Ground state of 3 logarithmic charges on the half-line x > −1 beside 2 fixed charges

3 classical unit charges move on the half-line x > −1, with the pair energy −ln|x − x′|. Each also has the energy U(x) = (1/2)x − 2 ln|x + 1| − (3/2) ln|x|, from a uniform field, a charge 2 fixed at −1 and a charge 3/2 fixed at 0. Find the lowest energy E₀, and how many charges lie on each side of 0.

Bounds, including the cost of any other n, are rounded outwards (lower ones down, upper ones up). Gaps come from the printed bounds.

With the order fixed, and the number n of charges left of 0, every term is convex, so the energy lies above its tangent plane and a stationary point is that sector's minimum. Following Stieltjes, let y = Π(x − x_i). The force on x_i from the other mobile charges is y″/(2y′), and must equal U′ = 1/2 − 2/(x + 1) − (3/2)/x. So (x² + x)y″ + (−x² + 6x + 3)y′ vanishes at all 3 zeros of y, and is a multiple of y. The leading power fixes the factor as −3x + λ, with λ still free.

Moving −3xy to the left leaves a tridiagonal eigenvalue problem for λ:
1 ↦ 3x
x ↦ 2x² + 6x + 3
x² ↦ x³ + 14x² + 8x
x³ ↦ 24x³ + 15x²
The leading minors of λ minus this matrix, by the three-term recursion, are
λ
λ² − 6λ − 9
λ³ − 20λ² + 59λ + 126
λ⁴ − 44λ³ + 524λ² − 1200λ − 2889

The last has 4 real roots. Each gives a y with a different n, as isolating its zeros in interval arithmetic shows, so every sector is covered. Σx and E use the unrounded zeros.
λ | Σx | zeros | n | E, at least
−1.419 | 25.419 | 3.66, 7.792, 13.967 | 0 | −14.680892
5.535 | 18.465 | −0.48, 6.313, 12.632 | 1 | −10.4641
14.466 | 9.534 | −0.65, −0.296, 10.48 | 2 | −2.1131
25.418 | −1.418 | −0.748, −0.47, −0.2 | 3 | 10.9368
Each sector attains its E, so −14.680892 ≤ E₀ ≤ −14.680891, with n = 0. Any other n costs at least 4.2 more. For n = 0, y ≈ x³ − 25.42x² + 188.5x − 398.3.

Cluster bounds, for comparison. Averaging over all subsets of m charges, E is 6/(m(m − 1)) times the mean energy of a subset in the weaker field tU, with t = (m − 1)/2. The same equation gives a subset's minimum. The last column is the gap per pair, relative to the unit coupling.
m | t | best positions | minimum | factor | lower bound | gap
2 | 1/2 | 4.236, 12.708 | −5.16369 | 3 | −15.492 | 27%